Magnetization curves of an Ising model on the ABC-stacked kagome lattice, with J₁, J₂, J₃ and J₃′

The infinite ABC-stacked kagome lattice has sites (3,0,0), (1,1,0), (0,1,1), repeated with periods (2,0,1), (0,2,−1) and (−2,2,1), with metric R² = x² + xy + y² + 4z². Each site has a spin σ = ±1, and H = Σ J σᵢσⱼ, counting each pair once, with couplings labelled by symmetry class.

class | R² | example | pairs per site
1 | 3 | (3,0,0) to (1,1,0) | 2
2 | 5 | (1,1,0) to (0,1,1) | 2
3 | 8 | (−2,1,0) to (0,1,1) | 2
3′ | 8 | (0,3,0) to (0,1,1) | 1

Bound the least energy per site E₀ at each magnetization M from 0 to 1, for (J₁, J₂, J₃, J₃′) = (4, 2, −3, 2), (10, 8, 4, 5) and (4, 2, 1, 1).

With spatial averages M = ⟨σ⟩ and C = ⟨σᵢσⱼ⟩, the energy per site is E = 2J₁C₁ + 2J₂C₂ + 2J₃C₃ + J₃′C₃′. An inequality that holds in every state of a small cluster can be averaged over all the cluster's symmetry images. That makes it a linear constraint on these moments in any configuration, periodic or not. Below, a, b, c, … are the values on a cluster's sites, in order, and brackets give the classes of their pairs. Coexisting domains of two structures attain the chord between their points (M, E). Kanamori's method proves a chord to be E₀ by writing E minus the chord as a sum of nonnegative terms.

For (4, 2, −3, 2), E = 8C₁ + 4C₂ − 6C₃ + 2C₃′. A search of periodic cells suggests these structures, with moments (M, C₁, C₂, C₃, C₃′):
I: σ = −1 only at (3,0,0), (0,1,1), (1,0,2), with periods (2,0,1), (−2,2,1), (0,4,−2) (6-site cell); (0, −1/3, −1/3, 1, 1/3); E = −28/3
II: σ = −1 only where x + y ≡ 0 mod 2 (3-site cell); (1/3, −1/3, −1/3, 1, 1); E = −8
III: σ = −1 only where x + 2z ≡ 0 mod 4 (6-site cell); (2/3, 1/3, 1/3, 1, 1/3); E = −4/3
IV: σ = +1 everywhere; (1, 1, 1, 1, 1); E = 8

On the right triangle a (2,−1,0), b (1,1,0), c (0,1,1) [ab in class 1; bc in 2; ac in 3], ⟨(a+b−c)²⟩ = 3 + 2C₁ − 2C₂ − 2C₃ ≥ 1, as the sum is odd, so L₁ = 1 + C₁ − C₂ − C₃ ≥ 0.
On the triangle a (1,1,0), b (0,1,1), c (1,2,1) [bc in 1; ab, ac in 2], (a+b+c)² ≥ 1 gives L₂ = 1 + C₁ + 2C₂ ≥ 0.
On the octahedron a (1,1,0), b (−1,2,0), c (0,3,0), d (0,1,1), e (1,2,1), f (−1,3,1) [ab, ac, bc, de, df, ef in 1; ad, ae, bd, bf, ce, cf in 2; af, be, cd in 3′], ⟨(a+b+c+d+e+f−1)²⟩ = 7 − 12M + 12C₁ + 12C₂ + 6C₃′ ≥ 1, so L₃ = 1 − 2M + 2C₁ + 2C₂ + C₃′ ≥ 0.
Chord I–II is exact, as E − (4M − 28/3) = (8/3)L₁ + (4/3)L₂ + 2L₃ + (10/3)(1 − C₃) ≥ 0.
On (1,1,0), (0,1,1) [in class 2], L₄ = ⟨(1−a)(1−b)⟩ = 1 − 2M + C₂ ≥ 0.
On the sites of L₃, ⟨(a+b+c+d+e+f−3)²⟩ = 15 − 36M + 12C₁ + 12C₂ + 6C₃′ ≥ 1, so L₅ = 7 − 18M + 6C₁ + 6C₂ + 3C₃′ ≥ 0.
Chord II–III is exact, as E − (20M − 44/3) = 4L₁ + 4L₄ + (2/3)L₅ + 2(1 − C₃) ≥ 0.
On (0,3,0), (0,1,1) [in class 3′], L₆ = ⟨(1−a)(1−b)⟩ = 1 − 2M + C₃′ ≥ 0.
On (3,0,0), (1,1,0) [in class 1], L₇ = ⟨(1−a)(1−b)⟩ = 1 − 2M + C₁ ≥ 0.
Chord III–IV is exact, as E − (28M − 20) = 6L₁ + 10L₄ + 2L₆ + 2L₇ ≥ 0.

So in a field, with energy E − hM, M = 0 for 0 < h < 4, M = 1/3 for 4 < h < 20, M = 2/3 for 20 < h < 28 and M = 1 for h > 28. A linear program at fixed M also bounds E₀, starting from the range that the one-site moment leaves each term alone (Fréchet's inequalities). The table gives its bound at the M of I, II and III as larger clusters are admitted, and the worst gap there, relative to the 28/3 by which I beats a random arrangement with the same M, which has E = 0.

M | 0 | 1/3 | 2/3 | gap
each term alone (Fréchet) | −20 | −32/3 | −4/3 | 114%
plus L on ≤ 3 sites | −12 | −32/3 | −4/3 | 29%
plus L on ≤ 6 sites | −28/3 | −8 | −4/3 | 0

For (10, 8, 4, 5), E = 20C₁ + 16C₂ + 8C₃ + 5C₃′. The candidates are:
V: σ = −1 only where x + z ≡ 0 mod 2 (6-site cell); (0, −1/3, 1/3, −1, −1); E = −43/3
VI: σ = −1 only at (1,1,0), (1,2,1), with periods (2,2,0), (−2,4,0), (0,2,2) (6-site cell); (1/3, −1/3, 1/3, −1/3, −1/3); E = −17/3
VII: σ = −1 only at (1,−2,0), (1,1,0), (−1,3,1), (1,0,2), (0,3,3), (0,1,4), with periods (0,4,−2), (−4,4,2), (6,0,0) (24-site cell); (1/2, 0, 0, 0, 2/3); E = 10/3
VIII: σ = −1 only at (1,0,2), with periods (2,2,0), (−2,4,0), (0,2,2) (6-site cell); (2/3, 1/3, 1/3, 1/3, 1/3); E = 49/3
IV: M = 1, E = 49

On (2,−1,0), (3,0,0), (1,1,0) [all pairs in class 1], (a+b+c)² ≥ 1 gives L₈ = 1 + 3C₁ ≥ 0.
On the rectangle a (2,−1,0), b (1,1,0), c (1,−1,1), d (0,1,1) [ab, cd in 1; ac, bd in 2; ad, bc in 3], ⟨(a+b+c+d−1)²⟩ = 5 − 8M + 4C₁ + 4C₂ + 4C₃ ≥ 1, so L₉ = 1 − 2M + C₁ + C₂ + C₃ ≥ 0.
Chord V–VI is exact, as E − (26M − 43/3) = 4L₃ + L₆ + (4/3)L₈ + 8L₉ ≥ 0.
On (−2,1,0), (0,1,1) [in class 3], L₁₀ = ⟨(1−a)(1−b)⟩ = 1 − 2M + C₃ ≥ 0.
Chord VI–VII is exact, as E − (54M − 71/3) = (5/3)L₅ + 4L₇ + 6L₉ + 2L₁₀ ≥ 0.
Chord VII–VIII is exact, as E − (78M − 107/3) = 6L₄ + (5/3)L₅ + 10L₇ + 8L₁₀ ≥ 0.
Chord VIII–IV is exact, as E − (98M − 49) = 16L₄ + 5L₆ + 20L₇ + 8L₁₀ ≥ 0.
So M = 0 for 0 < h < 26, M = 1/3 for 26 < h < 54, M = 1/2 for 54 < h < 78, M = 2/3 for 78 < h < 98 and M = 1 for h > 98. At M = 0 the linear program's bound, with Fréchet's inequalities always kept, drops from −43/3 to −59/3 without L₃, −17 without L₈ and −55/3 without L₉. No other single L matters there.

For (4, 2, 1, 1), E = 8C₁ + 4C₂ + 2C₃ + C₃′. The candidates are:
V: M = 0, E = −13/3
IX: σ = −1 only where x + 2z ≡ 1 mod 4 (6-site cell); (1/3, −1/3, −1/3, 1/3, 1); E = −7/3
VII: M = 1/2, E = 2/3
VIII: M = 2/3, E = 5
IV: M = 1, E = 15

Chord V–IX is exact, as E − (6M − 13/3) = L₃ + (4/3)L₈ + 2L₉ ≥ 0.
Chord IX–VII is exact, as E − (18M − 25/3) = (1/3)L₅ + 4L₇ + 2L₉ ≥ 0.
Chord VII–VIII is exact, as E − (26M − 37/3) = 2L₄ + (1/3)L₅ + 6L₇ + 2L₁₀ ≥ 0.
Chord VIII–IV is exact, as E − (30M − 15) = 4L₄ + L₆ + 8L₇ + 2L₁₀ ≥ 0.
So M = 0 for 0 < h < 6, M = 1/3 for 6 < h < 18, M = 1/2 for 18 < h < 26, M = 2/3 for 26 < h < 30 and M = 1 for h > 30. At M = 0 the linear program's bound drops from −13/3 to −17/3 without L₃, −7 without L₈ and −17/3 without L₉. No other single L matters there.

The searches whose results were kept took 0.03 s, with candidate clusters and inequalities already listed.